Weighted clusters for the spin-1/2 Heisenberg model in a field on the triangle-decorated hyperhoneycomb lattice, J = (1, 1, 1, 1), h = 1.2

Spins 1/2 sit on the infinite hyperhoneycomb lattice with an extra site joined to both ends of every bond. Its 3D cell has ten sites (A1 to A4, B1, B2, C1 to C4), and A4(0,0,1) is A4 shifted by (0,0,1) cells. Each cell's 18 bonds form four symmetry classes:
class 1, J₁ = 1: A1–A4(0,0,1), A2–A3 (original bonds, making dimers)
class 2, J₂ = 1: A1–B1, A2–B2, A3–B2, A4–B1(0,0,−1) (making three-site paths)
class 3, J₃ = 1: A1–A2, A1–A2(0,1,0), A3–A4, A3–A4(1,0,0) (original bonds, making chains)
class 4, J₄ = 1: A1–C1, A1–C2, A2–C1, A2–C2(0,−1,0), A3–C3(1,0,0), A3–C4, A4–C3, A4–C4 (making chains)
H = Σ J Sᵢ·Sⱼ − h Σ Sᶻᵢ counts each bond once, with h = 1.2 and ħ = 1. Bound the ground-state energy per site, e.

Bounds are rounded outwards (lower ones down, upper ones up), and the levels in the term-by-term sum down; a tiny safety margin can shift even round values. Gaps and percentages come from the printed numbers.

Let c₁, c₂, c₃, c₄ be the means of ⟨S·S⟩ over each class and m(A), m(B), m(C) those of ⟨Sᶻ⟩ over each letter's sites. Then e = 0.2 c₁ + 0.4 c₂ + 0.4 c₃ + 0.8 c₄ − 0.48 m(A) − 0.24 m(B) − 0.48 m(C). Let each bond take the field 0.2 |J| from an A site, 0.6 |J| from a B site and 0.6 |J| from a C site. One bond splits by its total Sᶻ, with levels −0.75, 0.25, 0.05, 0.45 in classes 1 and 3; −0.25 ± √0.29, −0.15, 0.65 in classes 2 and 4. Term by term, e ≥ −(3/5) × 0.75 − (6/5) × 0.7886 > −1.3964.

Any state bounds e from above. These repeat a unit along the given cell vectors, perhaps with commuting or disjoint gates on top, so that interval arithmetic can evaluate them on the infinite lattice.
optimized unit | repeated by | e ≤
ten unentangled spins | (1,0,0) (0,1,0) (0,0,1) | −0.5129
ten spins with 18 commuting gates exp(−iθSᶻSᶻ), one a bond, in local axes | (1,0,0) (0,1,0) (0,0,1) | −0.6041
two 10-site clusters | (1,1,−2) (1,0,0) (0,1,0) | −0.5851
two 10-site clusters joined by four 4-site gates | (1,1,−2) (1,0,0) (0,1,0) | −0.6098

For Anderson's cluster bound, spread one cell's total couplings, 2 for c₁, 4 for c₂, 4 for c₃, 8 for c₄, −4.8 for m(A), −2.4 for m(B) and −4.8 for m(C), over the matching terms in a cluster, to make an operator W. Averaged over its symmetry copies, ⟨W⟩ = 10e in the ground state, so e ≥ λ/10 for its lowest eigenvalue λ. The weights can be tuned, and other terms added with weights that cancel over equivalent places, since neither changes that average. These are five of 38 clusters tried with tuned weights, each the best trade-off of bound and simplicity in its size range, except IV, picked as a weaker contrast:
I, A1 with its six neighbours: A1, B1, A4(0,0,1), C1, C2, A2, A2(0,1,0)
II, A1 with its six neighbours and two further sites: A1, B1, A4(0,0,1), C1, C2, A2, A2(0,1,0), A3(0,0,1), A3(−1,0,1)
III, B1 with its two neighbours and eight further sites: B1, A1, A4(0,0,1), C1, C2, C3(0,0,1), C4(0,0,1), A2, A2(0,1,0), A3(0,0,1), A3(−1,0,1)
IV, a class-3 bond with eight of its nine neighbours and two further sites: A1, A2, B1, B2, A3, A4(0,0,1), C2, C2(0,−1,0), A1(0,−1,0), A2(0,1,0), B1(0,−1,0), B2(0,1,0)
V, C1 with its two neighbours and ten further sites: C1, A1, A2, B1, B2, A3, A4(0,0,1), C2, C2(0,−1,0), A1(0,−1,0), A2(0,1,0), A3(0,1,0), A4(0,−1,1)

The table has certified lower bounds on e, with the number of free weights in brackets. The gap is from a row's best bound to the best trial state's energy, relative to that energy's magnitude, 0.6098.
cluster | sites | bonds by class | equal weights | tuned weights | added pair terms | added three-site terms | gap | seconds
I | 7 | 1+2+2+4 | −0.7231 | −0.6540 (4) | −0.6539 (8) | −0.6539 (10) | 7.2% | 0.3
II | 9 | 1+2+4+4 | −0.7443 | −0.6514 (6) | −0.6484 (18) | −0.6459 (49) | 5.9% | 2
III | 11 | 1+2+4+8 | −0.7167 | −0.6440 (2) | −0.6440 (4) | −0.6440 (5) | 5.6% | 1
IV | 12 | 2+6+3+4 | −0.7143 | −0.6588 (7) | −0.6553 (29) | −0.6522 (102) | 7.0% | 22
V | 13 | 4+4+3+6 | −0.7124 | −0.6424 (9) | −0.6372 (41) | not run | 4.5% | 10
On V, tuned weights close 68% of the gap from −0.7124 and added pair terms 5.1%. The 11 sites of III beat the 12 of IV by 0.0082.

Number the sites of III from 1 to 11. Each row's terms share its weight evenly.
for | terms | equal weight | mean in a ground state of that W | tuned weight
c₁ | 2–3 | 2 | 0.047 | 2
c₂ | 1–2, 1–3 | 4 | −0.300 | 4
c₃ | 2–8, 2–9, 3–10, 3–11 | 4 | −0.381 | 4
c₄ | 2–4, 2–5, 3–6, 3–7 | 4 | −0.314 | 4.84
c₄ | 4–8, 5–9, 6–11, 7–10 | 4 | 0.248 | 3.16
m(A) | 2, 3 | −1.6 | −0.314 | −3.78
m(A) | 8, 9, 10, 11 | −3.2 | 0.447 | −1.02
m(B) | 1 | −2.4 | 0.447 | −2.4
m(C) | 4, 5, 6, 7 | −4.8 | 0.473 | −4.8
Equal weights let c₄ be −0.314 on 2–4 but 0.248 on the equivalent 4–8. Tuning gives these two terms the weights 1.2 and 0.79, and both means become −0.066 in a mixture of the tuned W's lowest states. For total Sᶻ = 1/2, 3/2, 5/2, 7/2, 9/2, W's lowest levels are −6.2187, −6.4389, −6.4396, −6.1909, −5.1401, and no other sector goes below the least of them. With these rounded weights, interval Cholesky factorization proves W ≥ −6.4396, so e ≥ −0.6440.

The best lower bound is the table's entry for V with added pair terms, whose certificate isn't printed. So −0.6372 ≤ e ≤ −0.6098, which is 0.0969 to 0.1243 below the unentangled state's −0.5129.
uncertified mean | optimum of cluster V | best trial state | difference × coefficient in e
c₁ | −0.3669 | −0.2820 | 0.0170
c₂ | −0.0725 | −0.0669 | 0.0022
c₃ | −0.3416 | −0.3093 | 0.0129
c₄ | −0.0813 | −0.0537 | 0.0221
m(A) | −0.0095 | 0.0428 | −0.0251
m(B) | 0.4718 | 0.4661 | 0.0014
m(C) | 0.4676 | 0.4741 | −0.0031
The last column adds up to 0.0274, which is cluster V's gap.

Retuning cluster III, without added terms, at other values of h gives these bounds, beside some of its uncertified means:
h | e ≥ | m(A) | m(B) | m(C)
0.45 | −0.4652 | −0.13 | 0.38 | 0.40
0.7 | −0.5173 | −0.12 | 0.42 | 0.45
0.95 | −0.5767 | −0.05 | 0.45 | 0.47
1.45 | −0.7159 | 0.02 | 0.47 | 0.48
1.7 | −0.7891 | 0.02 | 0.47 | 0.48
2.2 | −0.9375 | 0.04 | 0.48 | 0.48
Used as a trial state at another h, the original ground state has energy e + (−0.4 m(A) − 0.2 m(B) − 0.4 m(C))(h − 1.2), which can't be below that row's bound. Since e ≤ −0.6098, h = 2.2 gives 0.4 m(A) + 0.2 m(B) + 0.4 m(C) ≤ (−0.9375 + 0.6098)/(−1) ≤ 0.328 and h = 0.45 gives 0.4 m(A) + 0.2 m(B) + 0.4 m(C) ≥ (−0.4652 + 0.6098)/0.75 ≥ 0.192.